Example 1. Bounds on the energy as C2–C3 changes: the singlet C₂H₆N₂ (SMILES [N]CCN), in STO-3G

The singlet C₂H₆N₂ (SMILES [N]CCN, with its heavy atoms numbered from the left). Its nuclei are fixed at these points, in Å:
N1 0.179 1.947 0
C2 −0.46 0.77 0
C3 0.547 −0.468 0
N4 −0.089 −1.74 0
H5 −1.105 0.653 −0.894
H6 −1.105 0.653 0.894
H7 1.172 −0.376 −0.889
H8 1.172 −0.376 0.889
H9 −0.644 −1.908 0.83
H10 −0.644 −1.908 −0.83
We keep 24 electrons in 22 localized RHF/STO-3G orbitals, and freeze 8 core electrons. They are 12 filled and 10 empty valence. We vary C2–C3, and find the orbitals anew at each point.

At each point H is the Hamiltonian in those orbitals, defined by its integrals rounded to doubles, and E₀ is its lowest singlet energy, in this finite basis and not the continuum. Energies are in millihartree, measured from −185.60485 hartree. Hartree–Fock means the solution that our iterations reach, which need not be the lowest. Bounds are proved, rounding errors included, and other numbers are only computed. The bounds are rounded outwards, and the windows between them come from the printed numbers. A solve can stop short of its optimum, usually by under 0.1 millihartree, so two solves of the same program can differ slightly.

A lower bound L comes from a semidefinite program that writes H − L as a sum of squares, plus terms that vanish at this electron number and spin. The P, Q and G conditions supply the squares O†O in which O is a sum of terms a_p a_q (P), of terms a†_p a†_q (Q), or of terms a†_p a_q and a constant (G). The T2′ condition supplies (C + u)†(C + u) + (C + v)(C + v)†, whose three-body parts cancel. Here C is a sum of cubic terms a†_p a_q a_r, and u and v are sums of single annihilators. The T1 condition supplies C†C + CC† with C a sum of terms a_p a_q a_r. For a singlet, T1 and T2′ each split by the spin of C, into a doublet and a quartet part. The quartet part of T2′ has no u or v, so it is plain T2. The dual program minimizes the energy over one- and two-electron density matrices that give the vanishing terms a zero mean and no allowed square a negative one. No real state need have these relaxed density matrices. A square's mean is a quadratic form in its coefficients, so each condition says that this form's matrix has no negative eigenvalue. To write it, we normal-order the terms with respect to Hartree–Fock, and count distinct products of spin-orbital operators as orthonormal.

In the tables of lower bounds, each row adds its own conditions to P, Q and G. T2′ there means its doublet part. Some rows restrict the index triples pqr of C, but not u and v. Occupied means filled in Hartree–Fock. Before the bound comes the lowest eigenvalue of the added matrix at the relaxed density matrices of P, Q and G (in the last row, of T1 and the T2 quartet at those of T2′), in thousandths. A negative eigenvalue is a violation, and any above −0.05 is shown as 0. The charge is the net charge of N1, C2, H5 and H6, from intrinsic atomic orbitals (built on a minimal ANO-RCC basis), with each outer orbital counted on its own atom.

Upper bounds come from selected-CI trial states of up to about a million determinants. For each state we try two or more choices of orbitals and starting point, suggested by a rough solve with the whole T2′ doublet, and keep the most promising. The number in brackets after each upper bound is the state's second-order perturbation correction, which estimates how far the bound is from the truth, unless the search has missed a lower state. Where a second-order correction has too many terms to sum, we estimate it from a random sample of them. After the rough solve, each solve starts near the trial state's density matrices or from an earlier solution, so a relaxed value that hardly affects the lower bound can stay too close to the trial state's.

To gauge the correlation, we look at some of the strongest pair excitations, which move both electrons of a filled orbital i to an empty one a. Each couples to Hartree–Fock by K = (ia|ia) and lies Δ above it, so mixing in that one alone changes the energy by Δ/2 − √(Δ²/4 + K²). We also test some standard approximations, for the same H, against the bounds, and round them towards the bounds. The Hartree–Fock and coupled-cluster equations have several solutions, and we give the ones that our iterations reach. Our Hartree–Fock solution need not be the lowest, and the approximations' errors depend on it. A leading U means that the method starts from unrestricted Hartree–Fock. Such a method mixes spins, so it may describe a lower state of another spin. We seek an unrestricted Hartree–Fock solution from ten random starts, go on with the most promising, and give it wherever it converges to more than 0.1 below the restricted one. We discard a search that doesn't converge, even if it has already gone far lower.

At 1.60 Å.
Hartree–Fock gives 0.0, and unrestricted −73.3 with ⟨S²⟩ = 1.00.
Pair excitations: sp(N1) → p(N1) has K = 120 and Δ = 831, which give −17.0; σ(C2–H5) → σ*(C2–H5) has K = 162 and Δ = 1737, which give −15.0.
Approximations: MP2 −170.5, CCSD −238.7, CCSD(T) −244.3, UMP2 −231.9, UCCSD −317.0, UCCSD(T) −324.4.
The trial state has the natural occupations …, 1.96, 1.00, 1.00, 0.03, … and the charge −0.07, and gives E₀ ≤ −246.8 (−1.3).
conditions | T2′ triples | lowest eigenvalue | E₀ ≥ | window | relaxed charge
P, Q and G alone | 0 | – | −371.6 | 124.8 | −0.12
T1 | – | −30.5 | −305.5 | 58.7 | −0.09
T2′ with q or r occupied | 8448 | −58.9 | −268.6 | 21.8 | −0.09
T2′ in full | 10648 | −69.4 | −253.7 | 6.9 | −0.08
T2′, T1 and the T2 quartet | – | −3.9 | −253.2 | 6.4 | −0.08
Too low: UCCSD by at least 63.8 and UCCSD(T) by at least 71.2. Too high: MP2 by at least 76.3, CCSD by at least 8.1, CCSD(T) by at least 2.5 and UMP2 by at least 14.9.

At 1.85 Å, where the nuclei that differ from the full geometry above are at N1 0.019 2.145 0; C2 −0.62 0.967 0; H5 −1.265 0.851 −0.894; H6 −1.265 0.851 0.894.
Hartree–Fock gives 30.2, and unrestricted −46.0 with ⟨S²⟩ = 1.05.
Pair excitations: σ(C2–C3) → σ*(C2–C3) has K = 160 and Δ = 1130, which give −22.2; sp(N1) → p(N1) has K = 118 and Δ = 844, which give −16.2.
Approximations: MP2 −152.0, CCSD −220.2, CCSD(T) −226.9, UMP2 −213.4, UCCSD −298.1, UCCSD(T) −306.1.
The trial state has the natural occupations …, 1.93, 1.00, 1.00, 0.07, … and the charge −0.09, and gives E₀ ≤ −239.3 (−1.7).
conditions | T2′ triples | lowest eigenvalue | E₀ ≥ | window | relaxed charge
P, Q and G alone | 0 | – | −370.3 | 131.0 | −0.12
T1 | – | −37.3 | −301.6 | 62.3 | −0.11
T2′ with q or r occupied | 8448 | −73.5 | −265.8 | 26.5 | −0.11
T2′ in full | 10648 | −86.0 | −247.9 | 8.6 | −0.10
T2′, T1 and the T2 quartet | – | −3.7 | −247.3 | 8.0 | −0.09
Too low: UCCSD by at least 50.8 and UCCSD(T) by at least 58.8. Too high: MP2 by at least 87.3, CCSD by at least 19.1, CCSD(T) by at least 12.4 and UMP2 by at least 25.9.

At 2.20 Å, where the nuclei that differ from the full geometry above are at N1 −0.202 2.416 0; C2 −0.842 1.238 0; H5 −1.486 1.122 −0.894; H6 −1.486 1.122 0.894.
Hartree–Fock gives 107.0, and unrestricted −4.1 with ⟨S²⟩ = 1.34.
Pair excitations: σ(C2–C3) → σ*(C2–C3) has K = 165 and Δ = 733, which give −35.4; sp(N1) → p(N1) has K = 116 and Δ = 869, which give −15.2.
Approximations: MP2 −96.4, CCSD −163.5, CCSD(T) −172.3, UMP2 −165.7, UCCSD −255.7, UCCSD(T) −261.4.
The trial state has the natural occupations …, 1.87, 1.01, 1.00, 0.14, … and the charge −0.05, and gives E₀ ≤ −232.5 (−2.3).
conditions | T2′ triples | lowest eigenvalue | E₀ ≥ | window | relaxed charge
P, Q and G alone | 0 | – | −356.7 | 124.2 | −0.11
T1 | – | −39.5 | −292.5 | 60.0 | −0.08
T2′ with q or r occupied | 8448 | −71.5 | −260.5 | 28.0 | −0.09
T2′ in full | 10648 | −89.1 | −242.5 | 10.0 | −0.07
T2′, T1 and the T2 quartet | – | −2.7 | −242.0 | 9.5 | −0.06
Too low: UCCSD by at least 13.7 and UCCSD(T) by at least 19.4. Too high: MP2 by at least 136.1, CCSD by at least 69.0, CCSD(T) by at least 60.2 and UMP2 by at least 66.8.

At 2.65 Å, where the nuclei that differ from the full geometry above are at N1 −0.486 2.764 0; C2 −1.126 1.587 0; H5 −1.77 1.471 −0.894; H6 −1.77 1.471 0.894.
Hartree–Fock gives 197.0, and unrestricted 9.8 with ⟨S²⟩ = 1.48.
Pair excitations: σ(C2–C3) → σ*(C2–C3) has K = 159 and Δ = 540, which give −43.3; σ(N4–H10) → σ*(N4–H10) has K = 168 and Δ = 1917, which give −14.6.
Approximations: MP2 −35.4, CCSD −102.1, CCSD(T) −117.2, UMP2 −149.6, UCCSD −249.7, UCCSD(T) −253.0.
The trial state has the natural occupations …, 1.84, 1.01, 1.00, 0.17, … and the charge −0.01, and gives E₀ ≤ −245.8 (−4.4).
conditions | T2′ triples | lowest eigenvalue | E₀ ≥ | window | relaxed charge
P, Q and G alone | 0 | – | −355.3 | 109.5 | −0.08
T1 | – | −33.2 | −298.9 | 53.1 | −0.03
T2′ with q or r occupied | 8448 | −57.1 | −270.4 | 24.6 | −0.05
T2′ in full | 10648 | −72.8 | −255.4 | 9.6 | −0.02
T2′, T1 and the T2 quartet | – | −0.9 | −255.2 | 9.4 | −0.02
Too high: MP2 by at least 210.4, CCSD by at least 143.7, CCSD(T) by at least 128.6 and UMP2 by at least 96.2. Between the bounds or within 0.1 of them: UCCSD and UCCSD(T).

At 3.15 Å, where the nuclei that differ from the full geometry above are at N1 −0.802 3.153 0; C2 −1.441 1.975 0; H5 −2.086 1.859 −0.894; H6 −2.086 1.859 0.894.
Hartree–Fock gives 262.3, and unrestricted 12.8 with ⟨S²⟩ = 1.50.
Pair excitations: σ(N1–C2–C3) → σ*(C2–C3–N4) has K = 143 and Δ = 546, which give −35.2; σ(N4–H9) → σ*(N4–H9) has K = 168 and Δ = 1916, which give −14.6.
Approximations: MP2 2.0, CCSD −72.2, CCSD(T) −115.8, UMP2 −146.5, UCCSD −251.6, UCCSD(T) −254.3.
The trial state has the natural occupations …, 1.82, 1.01, 1.00, 0.18, … and the charge 0.00, and gives E₀ ≤ −253.2 (−1.7).
conditions | T2′ triples | lowest eigenvalue | E₀ ≥ | window | relaxed charge
P, Q and G alone | 0 | – | −356.5 | 103.3 | −0.07
T1 | – | −28.9 | −301.1 | 47.9 | −0.02
T2′ with q or r occupied | 8448 | −54.0 | −273.8 | 20.6 | −0.04
T2′ in full | 10648 | −64.7 | −259.5 | 6.3 | −0.01
T2′, T1 and the T2 quartet | – | −0.7 | −259.5 | 6.3 | −0.01
Too high: MP2 by at least 255.2, CCSD by at least 181.0, CCSD(T) by at least 137.4, UMP2 by at least 106.7 and UCCSD by at least 1.6. Between the bounds or within 0.1 of them: UCCSD(T).

At 3.85 Å, where the nuclei that differ from the full geometry above are at N1 −1.244 3.696 0; C2 −1.883 2.518 0; H5 −2.528 2.402 −0.894; H6 −2.528 2.402 0.894.
Hartree–Fock gives 306.9, and unrestricted 13.4 with ⟨S²⟩ = 1.50.
Pair excitations: σ(N1–C2–C3) → σ*(C2–C3–N4) has K = 130 and Δ = 608, which give −26.6; σ(N4–H10) → σ*(N4–H10) has K = 167 and Δ = 1915, which give −14.5.
Approximations: MP2 13.3, CCSD −65.7, CCSD(T) −186.2, UMP2 −145.8, UCCSD −251.8, UCCSD(T) −254.5.
The trial state has the natural occupations …, 1.82, 1.01, 1.00, 0.19, … and the charge 0.00, and gives E₀ ≤ −254.3 (−1.2).
conditions | T2′ triples | lowest eigenvalue | E₀ ≥ | window | relaxed charge
P, Q and G alone | 0 | – | −356.5 | 102.2 | −0.06
T1 | – | −27.2 | −300.8 | 46.5 | −0.02
T2′ with q or r occupied | 8448 | −56.8 | −274.0 | 19.7 | −0.04
T2′ in full | 10648 | −64.8 | −260.0 | 5.7 | −0.01
T2′, T1 and the T2 quartet | – | −0.8 | −260.0 | 5.7 | −0.01
Too high: MP2 by at least 267.6, CCSD by at least 188.6, CCSD(T) by at least 68.1, UMP2 by at least 108.5 and UCCSD by at least 2.5. Between the bounds or within 0.1 of them: UCCSD(T).

The best bounds put the energy relative to 1.60 Å in these intervals.
point | at least | at most
1.85 Å | −0.5 | 13.9
2.20 Å | 4.8 | 20.7
2.65 Å | −8.4 | 7.4
3.15 Å | −12.7 | 0.0
3.85 Å | −13.2 | −1.1
They prove that the lowest of these points is 2.65 Å, 3.15 Å or 3.85 Å, but don't decide which. They also prove a barrier along this path, since 2.20 Å lies above a point on each side of it. Another path may be lower.

Example 2. Bounds on the energy as H3–C–N–H5 changes: the methaniminium ion with its H3–C–N–H5 dihedral at 0°, in 6-31G

The definitions and methods carry over from above, with every symbol now referring to this example.

The methaniminium ion (CH₄N⁺, SMILES C=[NH2+]), with its H3–C–N–H5 dihedral at 0°. Its nuclei are fixed at these points, in Å:
C 0 0 0.665
N 0 0 −0.595
H3 −0.019 0.931 1.229
H4 0.019 −0.931 1.229
H5 −0.018 0.867 −1.14
H6 0.018 −0.867 −1.14
We keep 12 electrons in 24 localized RHF/6-31G orbitals, and freeze 4 core electrons. They are 6 filled, 6 empty valence and 12 outer. We vary H3–C–N–H5, and find the orbitals anew at each point.

Energies are in millihartree, measured from −94.34615 hartree.

Occupied means filled in Hartree–Fock, and outer orbitals are the empty ones beyond the valence shells.

Our Hartree–Fock solution need not be the lowest, and the approximations' errors depend on it.

At 0°.
Hartree–Fock gives 0.0.
Pair excitations: π(C–N) → π*(C–N) has K = 137 and Δ = 821, which give −22.3; σ(N–H6) → σ*(N–H6) has K = 168 and Δ = 1904, which give −14.7.
Approximations: MP2 −191.9, CCSD −215.2, CCSD(T) −220.3.
The trial state has the natural occupations …, 1.97, 1.92, 0.07, 0.02, …, and gives E₀ ≤ −220.5 (−0.45).
conditions | T2′ triples | lowest eigenvalue | E₀ ≥ | window
P, Q and G alone | 0 | – | −276.6 | 56.1
T1 | – | −11.3 | −259.2 | 38.7
T2 quartet | – | −11.2 | −253.1 | 32.6
T2′ with a repeated index | 1680 | −11.7 | −267.2 | 46.7
T2′ with no outer index | 1728 | −20.1 | −255.5 | 35.0
T2′ in full | 13824 | −27.0 | −222.4 | 1.9
T2′, T1 and the T2 quartet | – | 0 | −222.4 | 1.9
Too high: MP2 by at least 28.6, CCSD by at least 5.3 and CCSD(T) by at least 0.2.

At 30°, where the nuclei that differ from the full geometry above are at H5 −0.449 0.742 −1.14; H6 0.449 −0.742 −1.14.
Hartree–Fock gives 19.0.
Pair excitations: π(C–N) → π*(C–N) has K = 129 and Δ = 798, which give −20.3; σ(N–H5) → σ*(N–H5) has K = 167 and Δ = 1903, which give −14.5.
Approximations: MP2 −172.8, CCSD −197.0, CCSD(T) −202.3.
The trial state has the natural occupations …, 1.97, 1.92, 0.08, 0.02, …, and gives E₀ ≤ −202.3 (−0.71).
conditions | T2′ triples | lowest eigenvalue | E₀ ≥ | window
P, Q and G alone | 0 | – | −259.6 | 57.3
T1 | – | −10.5 | −242.2 | 39.9
T2 quartet | – | −10.3 | −236.0 | 33.7
T2′ with a repeated index | 1680 | −10.9 | −250.4 | 48.1
T2′ with no outer index | 1728 | −20.4 | −238.6 | 36.3
T2′ in full | 13824 | −27.5 | −204.4 | 2.1
T2′, T1 and the T2 quartet | – | 0 | −204.4 | 2.1
Too high: MP2 by at least 29.5 and CCSD by at least 5.3. Between the bounds or within 0.1 of them: CCSD(T).

At 45°, where the nuclei that differ from the full geometry above are at H5 −0.626 0.6 −1.14; H6 0.626 −0.6 −1.14.
Hartree–Fock gives 41.9.
Pair excitations: π(C–N) → π*(C–N) has K = 112 and Δ = 774, which give −15.9; σ(C–H4) → σ*(C–H4) has K = 159 and Δ = 1773, which give −14.1.
Approximations: MP2 −149.0, CCSD −174.4, CCSD(T) −180.0.
The trial state has the natural occupations …, 1.97, 1.91, 0.08, 0.02, …, and gives E₀ ≤ −179.9 (−0.82).
conditions | T2′ triples | lowest eigenvalue | E₀ ≥ | window
P, Q and G alone | 0 | – | −238.6 | 58.7
T1 | – | −9.5 | −221.2 | 41.3
T2 quartet | – | −9.4 | −214.9 | 35.0
T2′ with a repeated index | 1680 | −10.1 | −229.4 | 49.5
T2′ with no outer index | 1728 | −20.8 | −217.5 | 37.6
T2′ in full | 13824 | −27.9 | −182.3 | 2.4
T2′, T1 and the T2 quartet | – | 0 | −182.3 | 2.4
Too high: MP2 by at least 30.9 and CCSD by at least 5.5. Between the bounds or within 0.1 of them: CCSD(T).

At 70°, where the nuclei that differ from the full geometry above are at H5 −0.821 0.28 −1.14; H6 0.821 −0.28 −1.14.
Hartree–Fock gives 93.2, and unrestricted 91.2 with ⟨S²⟩ = 0.62.
Pair excitations: σ(C–H3) → σ*(C–H3) has K = 158 and Δ = 1782, which give −13.9; σ(N–H5) → σ*(N–H5) has K = 158 and Δ = 1905, which give −13.0.
Approximations: MP2 −90.4, CCSD −119.7, CCSD(T) −126.3, UMP2 −78.0, UCCSD −118.3, UCCSD(T) −123.3.
The trial state has the natural occupations …, 1.97, 1.88, 0.11, 0.02, …, and gives E₀ ≤ −125.9 (−1.0).
conditions | T2′ triples | lowest eigenvalue | E₀ ≥ | window
P, Q and G alone | 0 | – | −189.4 | 63.5
T1 | – | −9.2 | −170.9 | 45.0
T2 quartet | – | −9.2 | −164.4 | 38.5
T2′ with a repeated index | 1680 | −11.0 | −178.3 | 52.4
T2′ with no outer index | 1728 | −22.3 | −166.6 | 40.7
T2′ in full | 13824 | −29.8 | −128.7 | 2.8
T2′, T1 and the T2 quartet | – | −0.4 | −128.7 | 2.8
Too high: MP2 by at least 35.5, CCSD by at least 6.2, UMP2 by at least 47.9, UCCSD by at least 7.6 and UCCSD(T) by at least 2.6. Between the bounds or within 0.1 of them: CCSD(T).

At 80°, where the nuclei that differ from the full geometry above are at H5 −0.857 0.133 −1.14; H6 0.857 −0.133 −1.14.
Hartree–Fock gives 112.8.
Pair excitations: σ(C–H4) → σ*(C–H4) has K = 158 and Δ = 1791, which give −13.8; σ(N–H5) → σ*(N–H5) has K = 159 and Δ = 1905, which give −13.2.
Approximations: MP2 −63.1, CCSD −93.6, CCSD(T) −101.1.
The trial state has the natural occupations …, 1.97, 1.86, 0.14, 0.02, …, and gives E₀ ≤ −99.7 (−1.1).
conditions | T2′ triples | lowest eigenvalue | E₀ ≥ | window
P, Q and G alone | 0 | – | −167.7 | 68.0
T1 | – | −10.5 | −147.9 | 48.2
T2 quartet | – | −10.3 | −141.6 | 41.9
T2′ with a repeated index | 1680 | −12.8 | −154.3 | 54.6
T2′ with no outer index | 1728 | −24.0 | −142.9 | 43.2
T2′ in full | 13824 | −31.5 | −103.1 | 3.4
T2′, T1 and the T2 quartet | – | −1.6 | −103.0 | 3.3
Too high: MP2 by at least 36.6 and CCSD by at least 6.1. Between the bounds or within 0.1 of them: CCSD(T).

At 88°, where the nuclei that differ from the full geometry above are at H5 −0.867 0.012 −1.14; H6 0.867 −0.012 −1.14.
Hartree–Fock gives 121.8. Our unrestricted search doesn't converge to a solution more than 0.1 lower here, so we discard it, however low it has gone.
Pair excitations: σ(C–H3) → σ*(C–H3) has K = 157 and Δ = 1798, which give −13.6; σ(N–H5) → σ*(N–H5) has K = 159 and Δ = 1904, which give −13.2.
Approximations: MP2 −47.4, CCSD −73.7, CCSD(T) −84.6.
The trial state has the natural occupations …, 1.97, 1.83, 0.17, 0.03, …, and gives E₀ ≤ −77.1 (−1.8).
conditions | T2′ triples | lowest eigenvalue | E₀ ≥ | window
P, Q and G alone | 0 | – | −155.5 | 78.4
T1 | – | −12.6 | −133.7 | 56.6
T2 quartet | – | −12.9 | −128.1 | 51.0
T2′ with a repeated index | 1680 | −15.8 | −138.6 | 61.5
T2′ with no outer index | 1728 | −26.6 | −126.6 | 49.5
T2′ in full | 13824 | −34.0 | −83.3 | 6.2
T2′, T1 and the T2 quartet | – | −3.4 | −82.4 | 5.3
Too low: CCSD(T) by at least 2.2. Too high: MP2 by at least 29.7 and CCSD by at least 3.4.

The best bounds put the energy relative to 0° in these intervals.
point | at least | at most
30° | 16.1 | 20.1
45° | 38.2 | 42.5
70° | 91.8 | 96.5
80° | 117.5 | 122.7
88° | 138.1 | 145.3
They prove that 0° is the lowest of these points.

Example 3. Bounds on the energy as C2–C3 changes: borirene, in 6-31G

The definitions and methods carry over from above, with every symbol now referring to this example.

Borirene (C₂H₃B, SMILES B1C=C1, with its heavy atoms numbered from the left). Its nuclei are fixed at these points, in Å:
B 0 0 0.939
C2 0 0.677 −0.382
C3 0 −0.677 −0.382
H4 0 0 2.091
H5 0 1.471 −1.101
H6 0 −1.471 −1.101
We keep 14 electrons in 30 localized RHF/6-31G orbitals, and freeze 6 core electrons. They are 7 filled, 8 empty valence and 15 outer. We vary C2–C3, and find the orbitals anew at each point.

Energies are in millihartree, measured from −102.05287 hartree.

Occupied means filled in Hartree–Fock, and outer orbitals are the empty ones beyond the valence shells. The charge is the net charge of C2, C3, H4, H5 and H6, from intrinsic atomic orbitals (built on a minimal ANO-RCC basis), with each outer orbital counted on its own atom.

Our Hartree–Fock solution need not be the lowest, and the approximations' errors depend on it.

At 1.35 Å.
Hartree–Fock gives 0.0.
Pair excitations: πx(B–C2–C3) → πx*(C2–C3) has K = 121 and Δ = 716, which give −19.9; σ(C2–H5) → σ*(C2–H5) has K = 158 and Δ = 1850, which give −13.4.
Approximations: MP2 −219.4, CCSD −243.4, CCSD(T) −251.9.
The trial state has the natural occupations …, 1.96, 1.92, 0.06, 0.04, … and the charge 0.03, and gives E₀ ≤ −249.9 (−3.3).
conditions | T2′ triples | lowest eigenvalue | E₀ ≥ | window | relaxed charge
P, Q and G alone | 0 | – | −336.9 | 87.0 | 0.06
T1 | – | −17.2 | −315.9 | 66.0 | 0.05
T2 quartet | – | −16.3 | −306.7 | 56.8 | 0.05
T2′ with p empty and q and r occupied, or the reverse | 4830 | −26.3 | −300.7 | 50.8 | 0.05
T2′ with at most one outer index | 13500 | −37.1 | −263.1 | 13.2 | 0.03
T2′ in full | 27000 | −39.3 | −255.7 | 5.8 | 0.03
T2′, T1 and the T2 quartet | – | 0 | −255.7 | 5.8 | 0.03
Too high: MP2 by at least 30.5 and CCSD by at least 6.5. Between the bounds or within 0.1 of them: CCSD(T).

At 1.60 Å, where the nuclei that differ from the full geometry above are at C2 0 0.799 −0.304; C3 0 −0.799 −0.304; H5 0 1.495 −1.109; H6 0 −1.495 −1.109.
Hartree–Fock gives 41.3.
Pair excitations: πx(B–C2–C3) → πx*(C2–C3) has K = 118 and Δ = 563, which give −23.7; σ(C2–C3) → σ*(C2–C3) has K = 149 and Δ = 1619, which give −13.6.
Approximations: MP2 −192.8, CCSD −214.4, CCSD(T) −225.3.
The trial state has the natural occupations …, 1.94, 1.89, 0.08, 0.05, … and the charge 0.06, and gives E₀ ≤ −223.3 (−3.4).
conditions | T2′ triples | lowest eigenvalue | E₀ ≥ | window | relaxed charge
P, Q and G alone | 0 | – | −313.5 | 90.2 | 0.09
T1 | – | −18.6 | −292.5 | 69.2 | 0.08
T2 quartet | – | −16.2 | −283.3 | 60.0 | 0.08
T2′ with p empty and q and r occupied, or the reverse | 4830 | −27.4 | −280.2 | 56.9 | 0.08
T2′ with at most one outer index | 13500 | −41.7 | −237.6 | 14.3 | 0.07
T2′ in full | 27000 | −44.6 | −229.8 | 6.5 | 0.06
T2′, T1 and the T2 quartet | – | −0.1 | −229.8 | 6.5 | 0.06
Too high: MP2 by at least 30.5 and CCSD by at least 8.9. Between the bounds or within 0.1 of them: CCSD(T).

At 1.80 Å, where the nuclei that differ from the full geometry above are at C2 0 0.899 −0.224; C3 0 −0.899 −0.224; H4 0 0 2.097; H5 0 1.431 −1.143; H6 0 −1.431 −1.143.
Hartree–Fock gives 98.2, and unrestricted 91.6 with ⟨S²⟩ = 0.54.
Pair excitations: πx(B–C2–C3) → πx*(C2–C3) has K = 117 and Δ = 479, which give −27.1; σ(C2–C3) → σ*(C2–C3) has K = 146 and Δ = 1252, which give −16.8.
Approximations: MP2 −153.4, CCSD −170.8, CCSD(T) −184.5, UMP2 −120.9, UCCSD −170.6, UCCSD(T) −182.4.
The trial state has the natural occupations …, 1.91, 1.87, 0.11, 0.08, … and the charge 0.09, and gives E₀ ≤ −182.6 (−3.8).
conditions | T2′ triples | lowest eigenvalue | E₀ ≥ | window | relaxed charge
P, Q and G alone | 0 | – | −277.7 | 95.1 | 0.13
T1 | – | −18.3 | −257.0 | 74.4 | 0.12
T2 quartet | – | −18.1 | −247.2 | 64.6 | 0.11
T2′ with p empty and q and r occupied, or the reverse | 4830 | −28.8 | −248.0 | 65.4 | 0.11
T2′ with at most one outer index | 13500 | −46.1 | −198.6 | 16.0 | 0.10
T2′ in full | 27000 | −48.3 | −190.2 | 7.6 | 0.09
T2′, T1 and the T2 quartet | – | −0.1 | −190.2 | 7.6 | 0.09
Too high: MP2 by at least 29.2, CCSD by at least 11.8, UMP2 by at least 61.7, UCCSD by at least 12.0 and UCCSD(T) by at least 0.2. Between the bounds or within 0.1 of them: CCSD(T).

At 2.00 Å, where the nuclei that differ from the full geometry above are at C2 0 1 −0.134; C3 0 −1 −0.134; H4 0 0 2.096; H5 0 1.302 −1.158; H6 0 −1.302 −1.158.
Hartree–Fock gives 149.3, and unrestricted 108.0 with ⟨S²⟩ = 1.31.
Pair excitations: σ(B–C2–C3) → σ*(C2–C3) has K = 136 and Δ = 1076, which give −16.9; πx(B–C2–C3) → πx*(B–C3) has K = 96 and Δ = 635, which give −14.2.
Approximations: MP2 −130.2, CCSD −139.0, CCSD(T) −156.9, UMP2 −66.0, UCCSD −138.3, UCCSD(T) −151.8.
The trial state has the natural occupations …, 1.84, 1.84, 0.15, 0.14, … and the charge 0.12, and gives E₀ ≤ −154.5 (−5.3).
conditions | T2′ triples | lowest eigenvalue | E₀ ≥ | window | relaxed charge
P, Q and G alone | 0 | – | −256.7 | 102.2 | 0.16
T1 | – | −24.8 | −235.8 | 81.3 | 0.15
T2 quartet | – | −20.7 | −225.9 | 71.4 | 0.15
T2′ with p empty and q and r occupied, or the reverse | 4830 | −29.0 | −231.0 | 76.5 | 0.15
T2′ with at most one outer index | 13500 | −52.1 | −173.6 | 19.1 | 0.13
T2′ in full | 27000 | −54.3 | −164.5 | 10.0 | 0.13
T2′, T1 and the T2 quartet | – | −0.1 | −164.5 | 10.0 | 0.13
Too high: MP2 by at least 24.3, CCSD by at least 15.5, UMP2 by at least 88.5, UCCSD by at least 16.2 and UCCSD(T) by at least 2.7. Between the bounds or within 0.1 of them: CCSD(T).

At 2.20 Å, where the nuclei that differ from the full geometry above are at C2 0 1.1 −0.044; C3 0 −1.1 −0.044; H4 0 0 2.099; H5 0 1.287 −1.102; H6 0 −1.287 −1.102.
Hartree–Fock gives 188.5, and unrestricted 96.1 with ⟨S²⟩ = 1.65.
Pair excitations: σ(B–C2–C3) → σ*(C2–C3) has K = 130 and Δ = 938, which give −17.7; πx(B–C2–C3) → πx*(B–C2) has K = 98 and Δ = 615, which give −15.2.
Approximations: MP2 −119.8, CCSD −119.2, CCSD(T) −142.3, UMP2 −60.6, UCCSD −120.9, UCCSD(T) −133.4.
The trial state has the natural occupations …, 1.80, 1.75, 0.24, 0.19, … and the charge 0.15, and gives E₀ ≤ −140.0 (−5.1).
conditions | T2′ triples | lowest eigenvalue | E₀ ≥ | window | relaxed charge
P, Q and G alone | 0 | – | −245.5 | 105.5 | 0.19
T1 | – | −29.8 | −224.8 | 84.8 | 0.17
T2 quartet | – | −20.8 | −215.6 | 75.6 | 0.17
T2′ with p empty and q and r occupied, or the reverse | 4830 | −28.8 | −223.5 | 83.5 | 0.17
T2′ with at most one outer index | 13500 | −54.3 | −160.6 | 20.6 | 0.16
T2′ in full | 27000 | −57.6 | −151.4 | 11.4 | 0.15
T2′, T1 and the T2 quartet | – | −0.2 | −151.4 | 11.4 | 0.15
Too high: MP2 by at least 20.2, CCSD by at least 20.8, UMP2 by at least 79.4, UCCSD by at least 19.1 and UCCSD(T) by at least 6.6. Between the bounds or within 0.1 of them: CCSD(T).

The best bounds put the energy relative to 1.35 Å in these intervals.
point | at least | at most
1.60 Å | 20.1 | 32.4
1.80 Å | 59.7 | 73.1
2.00 Å | 85.4 | 101.2
2.20 Å | 98.5 | 115.7
They prove that 1.35 Å is the lowest of these points.